Order of two Bloch levels at Γ in a tetragonal lattice with space group P4₂22

A particle in the infinite continuum has H = −∇² + V, with

V = 0.2 C₁ + 0.2 C₂ − 0.2 C₃ − 0.5 C₄
C₁ = cos x + cos y
C₂ = cos x cos z − cos y cos z
C₃ = cos x cos 2z + cos y cos 2z
C₄ = sin x sin y sin z

The coordinates are the phases bᵢ·r of the cell's reciprocal basis, so ∇² = ∂x² + ∂y² + 0.25∂z², with energies in units of ħ²b₁²/2m. Reciprocal vectors G = (h, j, l) have integer entries, and |G|² = h² + j² + 0.25l².

At Bloch vector k = (0, 0, 0), sector A is even under (x, y, z) → (−x, y, −z), and odd under (y, x, −z + π). Sector B is even under (−y, −x, −z + π), and odd under (−x, y, −z). Bound their lowest levels, E_A and E_B, and Δ = E_B − E_A.

Bounds are rounded outwards (lower ones down, upper ones up). Percentages, and bounds on Δ for this V, come from the printed numbers.

Term by term V ≥ −(0.2×2 + 0.2×2 + 0.2×2 + 0.5×1) = −1.7, and subdividing the cell proves V ≥ v = −0.821.

Sector A has symmetrized waves of kinetic energy 0.25, 1, 1.25, …, of which eleven are needed.

function | kinetic energy t | mean square
f₁ = cos z | 0.25 | 1/2
f₂ = cos x − cos y | 1 | 1
f₃ = cos x cos z + cos y cos z | 1.25 | 1/2
f₄ = cos x cos 2z − cos y cos 2z | 2 | 1/2
f₅ = cos x cos y cos z | 2.25 | 1/8
f₆ = sin x sin y sin 2z | 3 | 1/8
f₇ = cos x cos 3z + cos y cos 3z | 3.25 | 1/2
f₈ = cos 2x − cos 2y | 4 | 1
f₉ = cos 2x cos z + cos 2y cos z | 4.25 | 1/2
f₁₀ = cos 2x cos 2z − cos 2y cos 2z | 5 | 1/2
f₁₁ = sin 2x sin y sin z − sin x sin 2y sin z | 5.25 | 1/4

C₁f₁ = f₃
C₂f₁ = (1/2) f₂ + (1/2) f₄
C₃f₁ = (1/2) f₃ + (1/2) f₇
C₄f₁ = (1/2) f₆
Vf₁ = 0.1 f₂ + 0.1 f₃ + 0.1 f₄ − 0.25 f₆ − 0.1 f₇
C₁f₂ = (1/2) f₈
C₂f₂ = f₁ − 2 f₅ + (1/2) f₉
C₃f₂ = (1/2) f₁₀
C₄f₂ = (1/2) f₁₁
Vf₂ = 0.2 f₁ − 0.4 f₅ + 0.1 f₈ + 0.1 f₉ − 0.1 f₁₀ − 0.25 f₁₁

So f₁ has energy θ = 0.25, and squared couplings (after normalization) w₂ = 0.1²×2 = 0.02, w₃ = 0.1² = 0.01, w₄ = 0.1² = 0.01, w₆ = 0.25²/4 = 0.015625 and w₇ = 0.1² = 0.01. Orthogonal to f₁ and f₂, H ≥ t + v ≥ 1.25 − 0.821 = 0.429. So E = 0.165 is a lower bound if the Schur complement of H − E on f₁ and f₂ is nonnegative. Each other function lowers that by at most the product of its couplings over t + v − E, which leaves 1/2 × [[a, b], [b, c]], with
a = 0.085 − 0.01/0.264 − 0.01/1.014 − 0.015625/2.014 − 0.01/2.264 ≥ 0.025
c = 1.67 − 0.04/1.264 − 0.02/3.014 − 0.01/3.264 − 0.01/4.014 − 0.03125/4.264 ≥ 1.6188
b = 0.2
As a > 0 and ac ≥ b², E_A ≥ 0.165. From above, f₁ + u f₂ has energy (0.25 + 0.4 u + 2 u²)/(1 + 2 u²), and u = −0.13 gives E_A ≤ 0.225.

Sector B starts at t = 0.25, 1.25, 2, …, of which 14 are needed.

function | t | mean square
g₁ = sin z | 0.25 | 1/2
g₂ = cos x sin z + cos y sin z | 1.25 | 1/2
g₃ = sin x sin y | 2 | 1/4
g₄ = cos x sin 2z − cos y sin 2z | 2 | 1/2
g₅ = cos x cos y sin z | 2.25 | 1/8
g₆ = sin 3z | 2.25 | 1/2
g₇ = sin x sin y cos 2z | 3 | 1/8
g₈ = cos x sin 3z + cos y sin 3z | 3.25 | 1/2
g₉ = cos 2x sin z + cos 2y sin z | 4.25 | 1/2
g₁₀ = cos x cos y sin 3z | 4.25 | 1/8
g₁₁ = sin 2x sin y + sin x sin 2y | 5 | 1/2
g₁₂ = cos 2x sin 2z − cos 2y sin 2z | 5 | 1/2
g₁₃ = sin 2x sin y cos 2z + sin x sin 2y cos 2z | 6 | 1/4
g₁₄ = cos 2x sin 3z + cos 2y sin 3z | 6.25 | 1/2

C₁g₁ = g₂
C₂g₁ = (1/2) g₄
C₃g₁ = −(1/2) g₂ + (1/2) g₈
C₄g₁ = (1/2) g₃ − (1/2) g₇
Vg₁ = 0.3 g₂ − 0.25 g₃ + 0.1 g₄ + 0.25 g₇ − 0.1 g₈
C₁g₂ = g₁ + 2 g₅ + (1/2) g₉
C₂g₂ = (1/4) g₁₂
C₃g₂ = −(1/2) g₁ − g₅ + (1/2) g₆ − (1/4) g₉ + g₁₀ + (1/4) g₁₄
C₄g₂ = (1/4) g₁₁ − (1/4) g₁₃
Vg₂ = 0.3 g₁ + 0.6 g₅ − 0.1 g₆ + 0.15 g₉ − 0.2 g₁₀ − 0.125 g₁₁ + 0.05 g₁₂ + 0.125 g₁₃ − 0.05 g₁₄

Here θ = 0.25, and w₂ = 0.3² = 0.09, w₃ = 0.25²/2 = 0.03125, w₄ = 0.1² = 0.01, w₇ = 0.25²/4 = 0.015625 and w₈ = 0.1² = 0.01. Keeping g₁ and g₂, with E = 0.113 below 2 − 0.821:
a = 0.137 − 0.04125/1.066 − 0.015625/2.066 − 0.01/2.316 ≥ 0.0864
c = 1.137 − 0.1/1.316 − 0.0325/3.316 − 0.018125/4.066 − 0.0078125/5.066 − 0.0025/5.316 ≥ 1.0447
b = 0.3
As a > 0 and ac ≥ b², E_B ≥ 0.113. From above, g₁ + u g₂ has energy (0.25 + 0.6 u + 1.25 u²)/(1 + u²), and u = −0.28 gives E_B ≤ 0.167.

So far −0.112 ≤ Δ ≤ 0.002, which leaves the order open. Now let P project on a sector's n functions of least kinetic energy, listed above or not. Ritz's upper bound ignores the rest. Schur's lower bound keeps the couplings to them, but lowers V to −0.821 among them. Aronszajn's lowers W = V + 0.821 ≥ 0 to WP(PWP)⁻¹PW, and also bounds the second level, which Temple's inequality needs.

sector | n | Ritz (upper) | Schur | Aronszajn | Temple | (upper − best lower)/splitting | time
A | 1 | 0.25 | 0.04 | 0.06 | −0.93 | 284% | 3 ms
A | 3 | 0.215 | 0.192 | 0.193 | 0.166 | 33% | 2 ms
A | 7 | 0.2039 | 0.1991 | 0.1993 | 0.1898 | 6.9% | 3 ms
A | 16 | 0.200377 | 0.200290 | 0.200292 | 0.199786 | 0.13% | 3 ms
A | 39 | 0.20030239 | 0.20030220 | 0.20030220 | 0.20029987 | 0.00028% | 5 ms
B | 1 | 0.25 | −0.01 | 0.04 | −0.13 | 314% | 3 ms
B | 4 | 0.147 | 0.129 | 0.130 | 0.110 | 25% | 3 ms
B | 10 | 0.1344 | 0.1332 | 0.1332 | 0.1295 | 1.8% | 4 ms
B | 23 | 0.133435 | 0.133398 | 0.133399 | 0.133182 | 0.054% | 4 ms
B | 51 | 0.13340264 | 0.13340233 | 0.13340234 | 0.13339909 | 0.00045% | 8 ms

Hence −0.06690005 ≤ Δ ≤ −0.06689956, and B is lower. Among all the levels at this k (uncertified), E_A is band 3 and E_B is band 2.

First-order perturbation theory gives Δ = 0, missing the splitting. Second order gives 0.25 − 0.02/0.75 − 0.01/1 − 0.01/1.75 − 0.015625/2.75 − 0.01/3 ≈ 0.1986 for A, which is provably too low, by about 2.5% of |Δ|. For B it gives 0.25 − 0.09/1 − 0.04125/1.75 − 0.015625/2.75 − 0.01/3 ≈ 0.1274, which is provably too low, by about 9.0% of |Δ|.

With λV in place of V, the two unrounded second-order sums predict Δ ≈ −0.07119 λ².

λ | predicted | certified Δ
−1 | −0.0712 | [−0.0669, −0.0668]
0.25 | −0.00445 | [−0.00444, −0.00443]
0.5 | −0.0178 | [−0.0176, −0.0175]
1 | −0.0712 | [−0.0670, −0.0668]
2 | −0.285 | [−0.234, −0.233]
4 | −1.14 | [−0.697, −0.696]